The spinless Salpeter equation for a particle of mass 1 in a sum of two powers

In the continuum in three dimensions (ħ = c = 1), H = √(p² + 1) + V(r), with V = r² + 0.2r^(3/2). Bound the lowest level E for ℓ = 0, 1 and 3. Gaps are relative to the kinetic energy, without the rest mass.

Bounds are rounded outwards (lower ones down, upper ones up). Gaps and other percentages come from the printed numbers.

Two local substitutes for the root give lower bounds. One is Herbst's inequality, which in the sector ℓ is |p| ≥ C/r with C = 2Γ(ℓ/2 + 1)²/Γ(ℓ/2 + ½)². It's applied after √(p² + 1) ≥ s|p| + √(1 − s²) for any s in [0, 1]. The other uses that the square root is operator monotone: for any φ(r), 1 + p² ≥ M = 1 + φ′ + (2ℓ + 2)φ/r − φ², so H ≥ V + √M if M ≥ 0. From above, the root lies below each tangent (1 + p² + μ²)/(2μ), which gives a Schrödinger operator, and Ritz's method can take it exactly in momentum space. All bounds are proved in interval arithmetic. Brackets show the gap to the best bound on the other side.

For ℓ = 0, where the kinetic energy is about 1.03 (uncertified):
- With C = 2/π and s = 0.75, V + 0.75C/r ≥ 1.247, with its minimum at r ≈ 0.58, and the mass adds about 0.661, so E ≥ 1.90 (88%).
- φ = 3r/(1 + r²) gives M = 1 + 9/(1 + r²) − 15r²/(1 + r²)² and E ≥ 2.48 (31%), tightest at r ≈ 0.86.
- φ = 1.4r/(1 + r²) + 3.6r/(4 + r²) gives M = 1 + 4.2/(1 + r²) + 10.8/(4 + r²) − 4.76r²/(1 + r²)² − 10.08r²/((1 + r²)(4 + r²)) − 20.16r²/(4 + r²)² and E ≥ 2.59 (21%), tightest at r ≈ 0.72.
- The best φ solves a Klein–Gordon problem: a validated node count shows 1 + p² ≥ max(2.717 − V, 0)², so E ≥ 2.717 (8.4%).
- The nonrelativistic tangent μ = 1 adds 1 to the level of p²/2 + V, at most 2.3136, so E ≤ 3.314 (58%).
- The tangent μ = 2.1 adds about 1.2881 to the level of p²/4.2 + V, at most 1.6091, so E ≤ 2.898 (18%).
- The radial function e^(−2.1r) has ⟨V⟩ ≈ 0.8154 and ⟨p²⟩ = 4.41, so Jensen's inequality would put its kinetic term below 2.3260. Its momentum density, ∝ p²/(p² + 4.41)⁴, gives about 2.1020, so E ≤ 2.918 (20%).
- Polynomials of 4, 6 and 8 terms times e^(−4r) give E ≤ 2.80423, 2.80320 and 2.80318 (1.1 s).
So 2.717 ≤ E ≤ 2.80318, a gap of 8.4%. The last Ritz step gained under 0.1% of that.

For ℓ = 1, where the kinetic energy is about 1.63 (uncertified):
- With C = π/2 and s = 0.89, V + 0.89C/r ≥ 2.523, with its minimum at r ≈ 0.84, and the mass adds about 0.456, so E ≥ 2.97 (50%).
- φ = 12/(5 + r) gives M = 1 + 48/(r(5 + r)) − 156/(5 + r)² and E ≥ 3.33 (28%), tightest at r ≈ 0.91.
- φ = 13/(5 + r) − 25r e^(−5r) gives M = 1 + 52/(r(5 + r)) − 182/(5 + r)² − 125e^(−5r) + 125r e^(−5r) + 650r e^(−5r)/(5 + r) − 625r²e^(−10r) and E ≥ 3.50 (18%), tightest at r ≈ 0.99.
- The best φ gives E ≥ 3.723 (3.9%).
- The nonrelativistic tangent μ = 1 adds 1 to the level of p²/2 + V, at most 3.8247, so E ≤ 4.825 (68%).
- The tangent μ = 2.7 adds about 1.5352 to the level of p²/5.4 + V, at most 2.3503, so E ≤ 3.886 (10%).
- The radial function r e^(−2.7r) has ⟨V⟩ ≈ 1.2200 and ⟨p²⟩ = 7.29, so Jensen's inequality would put its kinetic term below 2.8793. Its momentum density, ∝ p⁴/(p² + 7.29)⁶, gives about 2.6739, so E ≤ 3.894 (10%).
- Polynomials of 4, 6 and 8 terms times r e^(−5r) give E ≤ 3.78808, 3.78668 and 3.78658 (1.1 s).
So 3.723 ≤ E ≤ 3.78658, a gap of 3.9%. The last Ritz step gained 0.16% of that.

For ℓ = 3, where the kinetic energy is about 2.70 (uncertified):
- With C = 9π/8 and s = 0.96, V + 0.96C/r ≥ 4.519, with its minimum at r ≈ 1.1, and the mass adds about 0.280, so E ≥ 4.79 (26%).
- φ = 4r e^(−0.5r) gives M = 1 + 36e^(−0.5r) − 2r e^(−0.5r) − 16r²e^(−r) and E ≥ 5.16 (12%), tightest at r ≈ 0.96.
- φ = 5.9r e^(−0.5r) − 0.75r e^(−0.2r) gives M = 1 − 6.75e^(−0.2r) + 0.15r e^(−0.2r) − 0.5625r²e^(−0.4r) + 53.1e^(−0.5r) − 2.95r e^(−0.5r) + 8.85r²e^(−0.7r) − 34.81r²e^(−r) and E ≥ 5.29 (7.0%), tightest at r ≈ 1.2.
- The best φ gives E ≥ 5.447 (1.2%).
- The nonrelativistic tangent μ = 1 adds 1 to the level of p²/2 + V, at most 6.8216, so E ≤ 7.822 (88%).
- The tangent μ = 3.7 adds about 1.9851 to the level of p²/7.4 + V, at most 3.5877, so E ≤ 5.573 (4.7%).
- The radial function r³ e^(−3.8r) has ⟨V⟩ ≈ 1.8265 and ⟨p²⟩ = 14.44, so Jensen's inequality would put its kinetic term below 3.9294. Its momentum density, ∝ p⁸/(p² + 14.44)¹⁰, gives about 3.7458, so E ≤ 5.573 (4.7%).
- Polynomials of 4, 6 and 8 terms times r³ e^(−6r) give E ≤ 5.48121, 5.47878 and 5.47864 (1.4 s).
So 5.447 ≤ E ≤ 5.47864, a gap of 1.2%. The last Ritz step gained 0.44% of that.

The step from ℓ = 0 to ℓ = 1 is therefore between 0.91 and 1.07.